Ising model on the Lieb lattice, with J₁, W and h

The infinite Lieb lattice consists of the integer points (x, y) with no odd coordinate (type A) or one (type B), with metric R² = x² + y². Each site has a spin σ = ±1, and H = Σ J σᵢσⱼ + Σ W σᵢσⱼσₖ − Σ h σᵢ, counting each pair once, with couplings labelled by symmetry class. W acts on every image of the straight row (0,0), (1,0), (2,0) (2/3 per site).

class | R² | example | pairs per site
1 | 1 | (0,0) to (1,0), A–B | 4/3

Bound the ground-state energy per site, E₀, for (J₁, W, h) = (3, 1, 9), (−4, 1, 1) and (−10, 2, 1).

With spatial averages M = ⟨σ⟩, C = ⟨σᵢσⱼ⟩ and T = ⟨σᵢσⱼσₖ⟩, the energy per site is E = (4/3)J₁C₁ + (2/3)WT − (1/3)hM_A − (2/3)hM_B. An inequality that holds in every state of a small cluster can be averaged over all the cluster's symmetry images. That makes it a linear constraint on these moments in any configuration, periodic or not. Below, a, b, c, … are the values on a cluster's sites, in order, and brackets give the classes of their pairs. Each step adds a constraint that the last optimum violates, and minimizes E again. The steps were picked from a wider search, with the final certificate known.

For (3, 1, 9), E = −3M_A − 6M_B + 4C₁ + (2/3)T. Term by term, E ≥ −41/3 at the moments (M_A, M_B, C₁, T) = (1, 1, −1, −1).
On the pair a (0,0), b (1,0) [types AB; in class 1], L₁ = ⟨(1−a)(1−b)⟩ = 1 − M_A − M_B + C₁ ≥ 0. It was −2 at the last optimum; now linear programming gives E ≥ −23/3 at (−1, 1, −1, −1).
On the straight row a (0,0), b (1,0), c (2,0) [types ABA], add these lines, whose means follow the arrows:
  a + c → 2M_A
  ab + bc → 2C₁
  2abc → 2T
Over 2³ states the least sum is −2, so L₂ = 1 + M_A + C₁ + T ≥ 0. It was −2; now E ≥ −20/3 at (0, 1, 0, −1).
The certificate is E + 20/3 = (7/2)L₁ + (1/2)L₂ + (5/2)(1 − M_B) + (1/6)(1 + T), in which no term is negative. From above, a search of periodic cells suggests σ = −1 only where x + y ≡ 0 mod 4 (6-site √2×√2 cell). Per cell 4 of 8 pairs are antiparallel, which matches the optimum, so E₀ = −20/3.
Relative to the ordering energy (a uniformly random configuration’s energy minus this one’s), 20/3, the gap went 105%, 15%, 0, and dropping one constraint reopens it to 105% (L₁) or 15% (L₂). For general couplings the multipliers are (4J₁ + h)/6 on L₁, (4J₁ − h)/6 on L₂, (3h − 4J₁)/6 on (1 − M_B) and (4W + h − 4J₁)/6 on (1 + T). Varying h alone, the proof holds for 8 ≤ h ≤ 12. Below 8 the structure is beaten by σ = −1 on type A and σ = +1 on type B, with moments (−1, 1, −1, 1).

For (−4, 1, 1), E = −(1/3)M_A − (2/3)M_B − (16/3)C₁ + (2/3)T. With L₁ and L₂, E ≥ −7 at (1, 1, 1, −1).
On the sites of L₂, add:
  −(a + c) → −2M_A
  −(ab + bc) → −2C₁
  2abc → 2T
Over 2³ states the least sum is −2, so L₃ = 1 − M_A − C₁ + T ≥ 0. It was −2; now E ≥ −19/3 at (−1, 1, 1, −1).
On the sites of L₁, L₄ = ⟨(1+a)(1−b)⟩ = 1 + M_A − M_B − C₁ ≥ 0. It was −2; now E ≥ −17/3 at (1, 1, 1, 1).
The certificate is E + 17/3 = (2/3)L₃ + (1/3)L₄ + (1/3)(1 − M_B) + (13/3)(1 − C₁). Take σ = +1 everywhere. Per cell 0 of 4 pairs are antiparallel, which matches the optimum, so E₀ = −17/3.
Relative to the ordering energy, 17/3, the gap went 24%, 12%, 0, and dropping one constraint reopens it to 24% (L₃) or 12% (L₄). As T = 1 + L₃ + L₄ − (1 − M_B) − 2(1 − C₁), and T ≤ 1 always, any configuration within ε of E₀ has 1 − 3ε ≤ T ≤ 1.

For (−10, 2, 1), E = −(1/3)M_A − (2/3)M_B − (40/3)C₁ + (4/3)T. With L₁ to L₄, E ≥ −41/3 at (−1, −1, 1, −1).
The certificate is E + 41/3 = L₃ + (2/3)L₄ + (35/3)(1 − C₁) + (1/3)(1 + T). Take σ = −1 everywhere. Per cell 0 of 4 pairs are antiparallel, which matches the optimum, so E₀ = −41/3.
Relative to the ordering energy, 41/3, dropping one constraint reopens the gap to 15% (L₃) or 9.8% (L₄). For general couplings the multipliers are h on L₃, 2h/3 on L₄, (−4J₁ − 5h)/3 on (1 − C₁) and (2W − 3h)/3 on (1 + T). Varying h alone, the proof holds for 0 ≤ h ≤ 4/3. Above 4/3 the structure is beaten by σ = +1 everywhere, with moments (1, 1, 1, 1).

The searches whose results were kept took 0.4 s.